Density-matrix bounds for the pentadienyl anion (C₅H₇⁻) as the C2–C3 bond stretches, (6e, 6o)

The model geometry is planar C2v, with these bond lengths in Å: C1–C2, C4–C5 1.36; C2–C3, C3–C4 1.40; C1–H1, C5–H6 1.08; C1–H2, C5–H7 1.08; C2–H3, C4–H5 1.09; C3–H4 1.09. Angles: C4–C3–C2 124°, C1–C2–C3 128°, H3–C2–C3 116°, H1–C1–C2 122°, H2–C1–C2 122°. Dihedrals: C4–C3–C2–C1 180°, H1–C1–C2–C3 180°. From there C2–C3 is set to r = 1.2, 1.4, 1.7, 2, 2.4, 2.8 and 3.5 Å, the pieces moving rigidly. At each point H is the Coulomb Hamiltonian of 6 electrons in the 6 natural orbitals of a ¹A′ CASSCF/6-31G solution, with 16 inner orbitals (15 a′, 1 a″) kept full. This finite model is defined by its integrals in double precision, and its lower bounds say nothing about the continuum.

Orbitals at 1.4 Å (Cs labels; main atomic weights):
1 (a′): σ(C2–C3); C2 2p 38%, C3 2p 36%
2 (a″): π(C2–C3); C3 2p 53%, C2 2p 32%
3 (a″): mixed π; C1 2p 63%, C2 2p 16%
4 (a″): π*(C1–C2, C2–C3); C2 2p 50%, C1 2p 34%
5 (a″): π*(C3–C4, C4–C5); C4 2p 39%, C3 2p 23%, non-valence 20%
6 (a′): σ*(C2–C3); C3 2p 29%, C2 2p 26%, C3 2s 22%

E(r) is H's lowest singlet eigenvalue, in millihartree (mEh) from −193.242 hartree. The correlation energy will mean its depth below the restricted Hartree–Fock solution of H that is reached from Φ, the closed-shell determinant of these orbitals with most weight in that state. How do the lower bounds hold up along this path, and do MP2 or coupled cluster fall below them?

Energy bounds are rounded outwards (lower ones down, upper ones up), and MP2, CCSD and CCSD(T) energies towards E. The bounds' gaps, and the percentages that follow, come from the printed numbers.

⟨H⟩ is linear in the one- and two-electron density matrices (the moments), so its minimum under conditions that every state obeys is a lower bound, here certified in interval arithmetic. The minimizing moments are called the optimum. With annihilators a, occupations n = a†a and their total N, ⟨B†B⟩ ≥ 0 for any linear combination B of monomials aa (D), a†a† (Q) or a†a (G). For aaa (T1) or a†aa (T2), the three-electron terms cancel in ⟨B†B + BB†⟩ ≥ 0. The moments are spin-invariant, and obey the sum rules ⟨X(N − 6)⟩ = ⟨XS_z⟩ = 0 for X = 1 or a†a.

Full CI gives the trial state Ψ (¹A′), which is numerically exact, so the gaps below are the lower bounds' own slack.
r | natural occupations | weight of Φ | correlation energy | E ≤
1.2 Å | 1.99 1.98 1.94 0.06 0.02 0.01 | 0.96 | 49.2 | 6.481
1.4 Å | 1.98 1.97 1.93 0.07 0.03 0.02 | 0.94 | 58.9 | −59.559
1.7 Å | 1.96 1.96 1.92 0.09 0.04 0.03 | 0.92 | 73.4 | −33.875
2 Å | 1.95 1.93 1.91 0.10 0.07 0.04 | 0.90 | 86.9 | 20.103
2.4 Å | 1.94 1.90 1.84 0.16 0.11 0.05 | 0.85 | 105 | 79.379
2.8 Å | 1.94 1.89 1.69 0.31 0.11 0.06 | 0.77 | 128 | 116.214
3.5 Å | 1.92 1.88 1.34 0.66 0.13 0.07 | 0.60 | 178 | 141.908

Lower bounds, with each gap as a share of the correlation energy:
r | DQ | DQG | DQG+T1 | DQG+T1+T2
1.2 Å | −94.9 (206%) | 1.67 (9.8%) | 5.850 (1.3%) | 6.427 (0.11%)
1.4 Å | −192.5 (226%) | −66.15 (11%) | −60.584 (1.7%) | −59.684 (0.21%)
1.7 Å | −302 (365%) | −41.65 (11%) | −35.464 (2.2%) | −34.178 (0.41%)
2 Å | −496 (594%) | 11.51 (9.9%) | 17.82 (2.6%) | 19.626 (0.55%)
2.4 Å | −652 (697%) | 68.73 (10%) | 75.86 (3.4%) | 78.814 (0.54%)
2.8 Å | −755 (681%) | 103.32 (10%) | 111.88 (3.4%) | 115.699 (0.40%)
3.5 Å | −887 (578%) | 128.45 (7.6%) | 137.13 (2.7%) | 141.568 (0.19%)
mean seconds | 0.05 | 0.09 | 0.2 | 0.8

Next is the DQG optimum, uncertified. An eigenvalue is the least value of a condition's mean square over B with coefficients of norm 1 (– if above −10⁻⁵). At 3.5 Å another singlet is so close that the optimum may resemble a mixture of states.
r | DQG gap | largest difference from Ψ's occupations | T1 eigenvalue | T2 eigenvalue | gap closed by T1
1.2 Å | 4.811 | 0.0065 | −0.0063 | −0.0099 | 87%
1.4 Å | 6.591 | 0.0099 | −0.0082 | −0.015 | 84%
1.7 Å | 7.775 | 0.011 | −0.0099 | −0.020 | 80%
2 Å | 8.593 | 0.013 | −0.012 | −0.022 | 73%
2.4 Å | 10.649 | 0.030 | −0.020 | −0.027 | 67%
2.8 Å | 12.894 | 0.060 | −0.030 | −0.038 | 66%
3.5 Å | 13.458 | 0.12 | −0.037 | −0.045 | 64%

At 1.4 Å, Ψ has the leading weights |222000⟩ 0.944, |220200⟩ 0.027, |202020⟩ 0.0047 (digits are occupations of that point's natural orbitals, in order). The DQG optimum violates T2, for example on orbitals 2 [π(C2–C3)], 3 [mixed π], 4 [π*(C1–C2, C2–C3)] and 5 [π*(C3–C4, C4–C5)]. Take B₁ = a†₃↓a₅↑a₄↑, B₂ = a†₄↓a₅↑a₃↑ and B₃ = a†₅↓a₄↑a₂↑, with {B₂†, B₃} = 0 (braces are anticommutators).
rounded mean of | Ψ | DQG
{B₁†, B₁} = (1−n₃↓)n₄↑n₅↑ + n₃↓(1−n₄↑)(1−n₅↑) = n₃↓ − n₃↓n₄↑ − n₃↓n₅↑ + n₄↑n₅↑ | 0.9526 | 0.9641
{B₂†, B₂} = n₃↑(1−n₄↓)n₅↑ + (1−n₃↑)n₄↓(1−n₅↑) | 0.0357 | 0.0282
{B₃†, B₃} = n₂↑n₄↑(1−n₅↓) + (1−n₂↑)(1−n₄↑)n₅↓ | 0.0348 | 0.0278
{B₁†, B₂} = −[n₅↑ + (1−n₅↑)]a†₄↑a†₄↓a₃↓a₃↑ = −a†₄↑a†₄↓a₃↓a₃↑ | 0.1610 | 0.1676
{B₁†, B₃} = [n₄↑ + (1−n₄↑)]a†₅↑a†₅↓a₃↓a₂↑ = a†₅↑a†₅↓a₃↓a₂↑ | 0.0456 | 0.0660
For B = B₁ − 4B₂ − 2B₃, the last column gives ⟨B†B + BB†⟩ = 0.9641 + 16×0.0282 + 4×0.0278 − 8×0.1676 − 4×0.0660 = −0.0783, against 0.1926 in Ψ. Alone, this 3×3 block gives E ≥ −65.94, closing 3.2% of the gap.

That optimum also violates T1, for example on orbitals 3 [mixed π], 4 [π*(C1–C2, C2–C3)] and 5 [π*(C3–C4, C4–C5)]. Take B₁ = a₅↑a₄↓a₄↑ and B₂ = a₅↑a₃↓a₃↑.
rounded mean of | Ψ | DQG
{B₁†, B₁} = n₄↑n₄↓n₅↑ + (1−n₄↑)(1−n₄↓)(1−n₅↑) = 1 − n₄↑ − n₄↓ − n₅↑ + n₄↑n₄↓ + n₄↑n₅↑ + n₄↓n₅↑ | 0.9503 | 0.9638
{B₂†, B₂} = n₃↑n₃↓n₅↑ + (1−n₃↑)(1−n₃↓)(1−n₅↑) | 0.0336 | 0.0263
{B₁†, B₂} = [n₅↑ + (1−n₅↑)]a†₄↑a†₄↓a₃↓a₃↑ = a†₄↑a†₄↓a₃↓a₃↑ | −0.1610 | −0.1676
In the last column the cross term's size exceeds the Cauchy–Schwarz limit √(0.9638×0.0263) = 0.1592. For B = B₁ + 5B₂, ⟨B†B + BB†⟩ = 0.9638 + 25×0.0263 − 10×0.1676 = −0.0547, against 0.1803 in Ψ. Alone, this 2×2 block gives E ≥ −66.08, closing 1.1% of the gap.

At 3.5 Å, where the DQG gap is largest in mEh, Ψ has the leading weights |222000⟩ 0.600, |220200⟩ 0.285, |202020⟩ 0.033. The DQG optimum violates T2, for example on orbitals 2 [π(C1–C2)], 4 [σ*(C2–C3)] and 5 [π*(C1–C2)]. For B = a†₄↓a₅↑a₂↑, {B†, B} = n₂↑(1−n₄↓)n₅↑ + (1−n₂↑)n₄↓(1−n₅↑) = n₄↓ − n₂↑n₄↓ + n₂↑n₅↑ − n₄↓n₅↑ has the rounded mean 0.000 in Ψ, but −0.021 in that optimum. Alone, this inequality gives E ≥ 129.06, closing 4.5% of the gap.

That optimum also violates T1, for example on orbitals 3 [σ(C2–C3)], 4 [σ*(C2–C3)] and 5 [π*(C1–C2)]. For B = a₅↑a₄↑a₃↓, {B†, B} = n₃↓n₄↑n₅↑ + (1−n₃↓)(1−n₄↑)(1−n₅↑) = 1 − n₃↓ − n₄↑ − n₅↑ + n₃↓n₄↑ + n₃↓n₅↑ + n₄↑n₅↑ has the mean 0.005 in Ψ, but −0.021 in that optimum. Alone, this inequality gives E ≥ 128.63, closing 1.3% of the gap.

MP2, CCSD (iterated from the CISD amplitudes) and CCSD(T) are floating-point values for the same H, on the restricted Hartree–Fock solution that Φ relaxes to. A value below a lower bound is marked with the first rung that shows it. A ? means that the printed bounds do not decide. Unmarked values lie above E.
r | HOMO–LUMO gap (hartree) | MP2 | CCSD | CCSD(T)
1.2 Å | 0.48 | 19.9 | 6.92 | 6.597
1.4 Å | 0.47 | −42.0 | −58.84 | −59.360
1.7 Å | 0.46 | −9.2 | −33.07 | −33.59
2 Å | 0.45 | 52.0 | 20.95 | 20.47
2.4 Å | 0.41 | 121.8 | 80.84 | 79.84
2.8 Å | 0.34 | 172.5 | 119.0 | 116.059 ?
3.5 Å | 0.26 | 228.0 | 145.4 | 129.8 < DQG+T1
CCSD(T) is below this H's exact energy at 3.5 Å, by at least 141.568 − 129.8 = 11.768 mEh (6.6% of the correlation energy).

One point's lower bound and another's upper bound enclose E(3.5 Å) − E(1.4 Å), which the trial energies put at 201.467.
conditions | at least | at most | width over that
DQG | 128.45 − (−59.559) = 188.009 | 141.908 − (−66.15) = 208.058 | 10%
DQG+T1 | 137.13 − (−59.559) = 196.689 | 141.908 − (−60.584) = 202.492 | 2.9%
DQG+T1+T2 | 141.568 − (−59.559) = 201.127 | 141.908 − (−59.684) = 201.592 | 0.23%
DQG proves that 1.4 Å is the lowest of these points in this orbital space, whereas DQ cannot rule out 1.2 Å, 1.7 Å, 2 Å, 2.4 Å, 2.8 Å or 3.5 Å.